Building the Kantorovich potential of four electrons on 7 sites of a square lattice

A finite lattice model has four electrons, at most one per site. The sites are A (2,0), B (3,0), C (0,1), D (1,1), E (2,1), F (1,2), G (2,2):

      A B
  C D E
    F G

The Coulomb pair energy 60/r is rounded to w = 60, 42, 30, 27, 21, 19 at squared distances r² = 1, 2, 4, 5, 8, 10. The mean occupations are ρ = A 0.3, B 0.3, C 0.75, D 0.45, E 0.85, F 0.55, G 0.8. A plan is a mixture of configurations (lists of occupied sites) with these means, and V is the least mean repulsion of any plan. No quantum state with these occupations has less.

The pair energies are
   B  C  D  E  F  G
A 60 27 42 60 27 30
B    19 27 42 21 27
C       60 30 42 27
D          60 60 42
E             42 60
F                60

Given any potential u on the sites, call a configuration's repulsion minus its sum of u its net energy. If c is the lowest of the 35 net energies, averaging gives V ≥ c + Σ u_i ρ_i. Start from the Hartree potential Σ_{j≠i} w_ij ρ_j, rounded: u = A 147, B 113, C 111, D 183, E 151, F 157, G 140. The lowest is ADFG, with c = 261 − 147 − 183 − 157 − 140 = −366, so V ≥ −366 + 570.3 = 204.3.

If every lowest configuration has at most k electrons in a set S, but ρ(S) > k, raising u on S by δ gains δ(ρ(S) − k), until a fuller configuration ties. Each step scans many sets for an S with a large gain. It lists the configurations that are lowest, then one that ties with them soonest and its present net energy.
1. S = EG has ρ = 1.65 but gets 1 from ADFG. BDEG has 2 there, at 258 − 113 − 183 − 151 − 140 = −329, so δ = 37. Now u = (147, 113, 111, 183, 188, 157, 177), c = −403, V ≥ 228.35.
2. S = CEF has ρ = 2.15 but gets 1 from ADFG, BDEG. AEFG has 2 there, at 279 − 147 − 188 − 157 − 177 = −390, so δ = 13. Now u = (147, 113, 124, 183, 201, 170, 177), c = −416, V ≥ 243.3.
3. S = CD has ρ = 1.2 but gets at most 1 from ADFG, AEFG, BDEG. CDEG has 2 there, at 279 − 124 − 183 − 201 − 177 = −406, so δ = 10. Now u = (147, 113, 134, 193, 201, 170, 177), c = −426, V ≥ 245.3.
4. S = BCFG has ρ = 2.4 but gets 2 from ADFG, BDEG, CDEG. BCEF has 3 there, at 196 − 113 − 134 − 201 − 170 = −422, so δ = 4. Now u = (147, 117, 138, 193, 201, 174, 181), c = −434, V ≥ 246.9.
5. S = ACEFG has ρ = 3.25 but gets at most 3 from ADFG, BCEF, BDEG, CDEG. ACEG has 4 there, at 234 − 147 − 138 − 201 − 181 = −433, so δ = 1. Now u = (148, 117, 139, 193, 202, 175, 182), c = −437, V ≥ 247.15.
6. S = BG has ρ = 1.1 but gets 1 from ACEG, ADFG, BCEF, CDEG, CEFG. BDEG has 2 there, at 258 − 117 − 193 − 202 − 182 = −436, so δ = 1. Now u = (148, 118, 139, 193, 202, 175, 183), c = −438, V ≥ 247.25.

The lowest configurations can now be mixed into ρ, and such a plan attains the bound:
probability | configuration | repulsion | sum of u
0.2 | BCEF | 19 + 42 + 21 + 30 + 42 + 42 = 196 | 634
0.2 | CDEG | 60 + 30 + 27 + 60 + 42 + 60 = 279 | 717
0.2 | CEFG | 30 + 42 + 27 + 42 + 60 + 60 = 261 | 699
0.15 | ACEG | 27 + 60 + 30 + 30 + 27 + 60 = 234 | 672
0.15 | ADFG | 42 + 27 + 30 + 60 + 42 + 60 = 261 | 699
0.1 | BDEG | 27 + 42 + 27 + 60 + 42 + 60 = 258 | 696
Hence V = 0.2·196 + 0.2·279 + 0.2·261 + 0.15·234 + 0.15·261 + 0.1·258 = 247.25, which is 38.08 below the mean field, Σ_{i<j} w_ij ρ_i ρ_j = 285.33. Relative to that 38.08, the gap was 113% initially, 50% after step 1, 5.1% after step 3 and 0.26% after step 5.